Bottom of the lowest band, from local energies, in a rectangular lattice with plane group pg

A particle in the infinite continuum has H = −∇² + V, where

V = 0.8 C₁ − C₂ − 0.8 C₃
C₁ = sin x sin y
C₂ = sin x cos y
C₃ = sin 2x sin y

The coordinates are the phases bᵢ·r of the cell's reciprocal basis, so ∇² = ∂x² + 2∂y², with energies in units of ħ²b₁²/2m. Reciprocal vectors G = (h, j) have integer entries, and |G|² = h² + 2j². Bound the least energy E₀, which is measured from V's mean.

Bounds and percentage ranges are rounded outwards (lower limits down, upper ones up). Percentages come from the printed numbers.

Term by term V ≥ −(0.8×1 + 1×1 + 0.8×1) = −2.6, and subdividing the cell proves V ≥ v = −1.64. To improve on E₀ ≥ −1.64, write H = (∇ + ∇S)†·(∇ + ∇S) + ε, with S real and periodic. Here ε = V + ∇²S − |∇S|² is the local energy of exp(−S). The first term is nonnegative and annihilates exp(−S), so min ε ≤ E₀ ≤ max ε (Barta).

Build S from C₁, C₂ and C₃. Each symmetrized wave C below has −∇²C = tC, so its coefficient in ∇Cᵢ·∇Cⱼ is that in CᵢCⱼ times (tᵢ + tⱼ − t)/2.

wave | t | size at most
C₁ | 3 | 1
C₂ | 3 | 1
C₃ | 6 | 1
C₄ = cos x | 1 | 1
C₅ = cos 2x | 4 | 1
C₆ = cos 2y | 8 | 1
C₇ = sin 2y | 8 | 1
C₈ = cos 3x | 9 | 1
C₉ = cos x cos 2y | 9 | 1
C₁₀ = cos x sin 2y | 9 | 1
C₁₁ = cos 2x cos 2y | 12 | 1
C₁₂ = cos 2x sin 2y | 12 | 1
C₁₃ = cos 4x | 16 | 1
C₁₄ = cos 3x cos 2y | 17 | 1
C₁₅ = cos 3x sin 2y | 17 | 1
C₁₆ = cos 4x cos 2y | 24 | 1

C₁² = 1/4 − (1/4) C₅ − (1/4) C₆ + (1/4) C₁₁, so |∇C₁|² = 3/4 − (1/4) C₅ + (1/4) C₆ − (3/4) C₁₁
C₁C₂ = (1/4) C₇ − (1/4) C₁₂, so ∇C₁·∇C₂ = −(1/4) C₇ + (3/4) C₁₂
C₁C₃ = (1/4) C₄ − (1/4) C₈ − (1/4) C₉ + (1/4) C₁₄, so ∇C₁·∇C₃ = C₄ − C₁₄
C₂² = 1/4 − (1/4) C₅ + (1/4) C₆ − (1/4) C₁₁, so |∇C₂|² = 3/4 − (1/4) C₅ − (1/4) C₆ + (3/4) C₁₁
C₂C₃ = (1/4) C₁₀ − (1/4) C₁₅, so ∇C₂·∇C₃ = C₁₅
C₃² = 1/4 − (1/4) C₆ − (1/4) C₁₃ + (1/4) C₁₆, so |∇C₃|² = 3/2 − (1/2) C₆ + (1/2) C₁₃ − (3/2) C₁₆

For S = s₁C₁ + s₂C₂ + s₃C₃, ε has mean −0.75 s₁² − 0.75 s₂² − 1.5 s₃², and its terms include C₁ times 0.8 − 3 s₁, C₂ times −1 − 3 s₂ and C₃ times −0.8 − 6 s₃.

The coefficients 4/15, −1/3 and −2/15 would make ∇²S cancel V. Tuned for a term-by-term estimate, S = 0.26 C₁ − 0.33 C₂ − 0.13 C₃ gives
ε = −0.157725 + 0.02 C₁ − 0.01 C₂ − 0.02 C₃ + 0.0676 C₄ + 0.044125 C₅ + 0.018775 C₆ − 0.0429 C₇ − 0.030975 C₁₁ + 0.1287 C₁₂ − 0.00845 C₁₃ − 0.0676 C₁₄ − 0.0858 C₁₅ + 0.02535 C₁₆.
The waves add up to at most 0.5703 in size, so E₀ ≥ −0.729.

Tuned for the true minimum, S = 0.23 C₁ − 0.27 C₂ − 0.11 C₃ gives
ε = −0.1125 + 0.11 C₁ − 0.19 C₂ − 0.14 C₃ + 0.0506 C₄ + 0.03145 C₅ + 0.01105 C₆ − 0.03105 C₇ − 0.015 C₁₁ + 0.09315 C₁₂ − 0.00605 C₁₃ − 0.0506 C₁₄ − 0.0594 C₁₅ + 0.01815 C₁₆.
Subdivision proves −0.371 ≤ ε ≤ 0.27 everywhere.

Since min ε is concave in S, it can be maximized numerically, and then proved by subdivision. The listed waves join S in order of their terms' sizes in the last ε above. The shortfall is measured from the upper end of −0.16291 ≤ E₀ ≤ −0.16290, which Ritz's method and a Schur complement give in 422 fully symmetric functions (the ground state is positive, so it has that symmetry).

waves in S | rounded coefficients of C₁, C₂, C₃ | E₀ ≥ | relative shortfall | time
C₁, C₂ and C₃ | 0.22, −0.27, −0.12 | −0.365 | 124% | 38 ms
+ C₁₂, C₁₅ | 0.25, −0.31, −0.12 | −0.279 | 71% | 29 ms
+ C₄, C₅, C₁₄ | 0.26, −0.31, −0.13 | −0.230 | 41% | 51 ms
+ C₆, C₇, C₈, C₉, C₁₀, C₁₁, C₁₃, C₁₆ | 0.26, −0.32, −0.13 | −0.188 | 15% | 0.1 s
+ 16 more from the previous row's ε | 0.27, −0.32, −0.13 | −0.1708 | 4.8% | 0.2 s

Add one wave to C₁, C₂ and C₃ and optimize again, for six of the 13 others. C₄ with a rounded coefficient of 0.073 gives E₀ ≥ −0.353 (removing 5.9% of the shortfall), C₅ with 0.0047 gives −0.354 (5.4%), C₇ with −0.0023 gives −0.351 (6.9%), C₁₂ with 0.014 gives −0.304 (30%) and C₁₅ with −0.0037 gives −0.335 (15%). C₁₄ removes little or nothing.

Second-order perturbation theory gives −0.8²×(1/4)/3 − 1²×(1/4)/3 − 0.8²×(1/4)/6 ≈ −0.163333, which is provably too low, by 0.25% to 0.27% of |E₀|.